The critical coupling of a confined well on the line

(a) A particle on the line is kept in |x| < 1, with ∂ψ/∂n = −4ψ at |x| = 1. It has H = p² − λv, with ħ = 1 and v = (1 − |x|)(1 + 2|x|). Enclose the coupling λ₁ above which it has a negative level.
(b) As in (a), with v = (1 − |x|)(1 + 3|x|).
(c) As in (a), with v = (1 − |x|)(1 + 4|x|).

Bounds are rounded outwards (lower ones down, upper ones up), and β is rounded up. Gaps and percentages come from the rounded numbers as printed.

(a) The lowest state f is even, so work on 0 < x < 1. The wall sets f′(1) = −4f(1). Let G invert f ↦ −f″; here Gxⁿ = ((n + 6)/4 − xⁿ⁺²)/((n + 1)(n + 2)). Then 1/λ₁ is the top eigenvalue of the positive Birman–Schwinger operator K = Gv. The trace of K is (Gv)(0) = 3/4 + 7/24 − 1/3 = 17/24, so λ₁ ≥ 24/17 > 1.4117.

For f > 0 and g = Kf, −g″ = vf, so Barta's inequality and the Rayleigh quotient of g give inf f/g ≤ λ₁ ≤ ∫vfg/∫vg². Integrals use ∫xⁿ = 1/(n + 1) with the weight.

With f = 1, vf = 1 + x − 2x² and g = (1/24)h, where h = 17 − 12x² − 4x³ + 4x⁴.
  (17 − 12x² − 4x³ + 4x⁴)(f/g − 24/17) = 288x²/17 + 96x³/17 − 96x⁴/17 = (96/17)x³(1 − x) + 288x²/17 ≥ 0
  ∫vfh = 17 + 17/2 − 46/3 − 4 + 24/5 + 2 − 8/7 = 2483/210
  ∫vh² = 289 + 289/2 − 986/3 − 136 + 192 + 108 − 544/7 − 38 + 16 + 8 − 32/11 = 80485/462
So λ₁ ≥ 24/17 > 1.4117 and λ₁ ≤ 24·(2483/210)/(80485/462) < 1.6290.

By the trace, K's other eigenvalues are at most 17/24 − 402425/655512 ≤ 0.095 = β. This f has ∫vf² = 1 + 1/2 − 2/3 = 5/6, and Temple's inequality for K gives λ₁ ≥ (∫vfg − β∫vf²)/(∫vg² − β∫vfg) = (2483/5040 − 0.095·(5/6))/(80485/266112 − 0.095·(2483/5040)) > 1.6174.

So 1.6174 ≤ λ₁ ≤ 1.6290, a gap of 0.71% of λ₁ itself. Numerically (uncertified) λ₁ ≈ 1.62470. On the same scale the lower bounds 1.4117, 1.4117 and 1.6174 miss it by 13%, 13% and 0.45%, and the upper by 0.26%.

(b) The trace of K is (Gv)(0) = 3/4 + 7/12 − 1/2 = 5/6, so λ₁ ≥ 6/5 = 1.2.

With f = 1, vf = 1 + 2x − 3x² and g = (1/12)h, where h = 10 − 6x² − 4x³ + 3x⁴.
  (10 − 6x² − 4x³ + 3x⁴)(f/g − 6/5) = 36x²/5 + 24x³/5 − 18x⁴/5 = x³(24/5 − 18x/5) + 36x²/5 ≥ 0
  ∫vfh = 10 + 10 − 12 − 4 + 13/5 + 3 − 9/7 = 291/35
  ∫vh² = 100 + 100 − 140 − 80 + 296/5 + 80 − 212/7 − 26 + 7/3 + 9 − 27/11 = 82921/1155
So λ₁ ≥ 6/5 = 1.2 and λ₁ ≤ 12·(291/35)/(82921/1155) < 1.3898.

By the trace, K's other eigenvalues are at most 5/6 − 82921/115236 ≤ 0.12 = β. This f has ∫vf² = 1 + 1 − 1 = 1, and Temple's inequality for K gives λ₁ ≥ (∫vfg − β∫vf²)/(∫vg² − β∫vfg) = (97/140 − 0.12·1)/(82921/166320 − 0.12·(97/140)) > 1.3789.

So 1.3789 ≤ λ₁ ≤ 1.3898, a gap of 0.79% of λ₁ itself. Numerically (uncertified) λ₁ ≈ 1.38601. On the same scale the lower bounds 1.2000, 1.2000 and 1.3789 miss it by 13%, 13% and 0.51%, and the upper by 0.27%.

(c) The trace of K is (Gv)(0) = 3/4 + 7/8 − 2/3 = 23/24, so λ₁ ≥ 24/23 > 1.0434.

With f = 1, vf = 1 + 3x − 4x² and g = (1/24)h, where h = 23 − 12x² − 12x³ + 8x⁴.
  (23 − 12x² − 12x³ + 8x⁴)(f/g − 24/23) = 288x²/23 + 288x³/23 − 192x⁴/23 = x³(288/23 − 192x/23) + 288x²/23 ≥ 0
  ∫vfh = 23 + 69/2 − 104/3 − 12 + 4 + 12 − 32/7 = 935/42
  ∫vh² = 529 + 1587/2 − 2668/3 − 552 + 1064/5 + 672 − 176 − 186 − 320/9 + 96 − 256/11 = 436727/990
So λ₁ ≥ 24/23 > 1.0434 and λ₁ ≤ 24·(935/42)/(436727/990) < 1.2112.

By the trace, K's other eigenvalues are at most 23/24 − 3057089/3702600 ≤ 0.14 = β. This f has ∫vf² = 1 + 3/2 − 4/3 = 7/6, and Temple's inequality for K gives λ₁ ≥ (∫vfg − β∫vf²)/(∫vg² − β∫vfg) = (935/1008 − 0.14·(7/6))/(436727/570240 − 0.14·(935/1008)) > 1.2016.

So 1.2016 ≤ λ₁ ≤ 1.2112, a gap of 0.79% of λ₁ itself. Numerically (uncertified) λ₁ ≈ 1.20788. On the same scale the lower bounds 1.0434, 1.0434 and 1.2016 miss it by 14%, 14% and 0.52%, and the upper by 0.27%.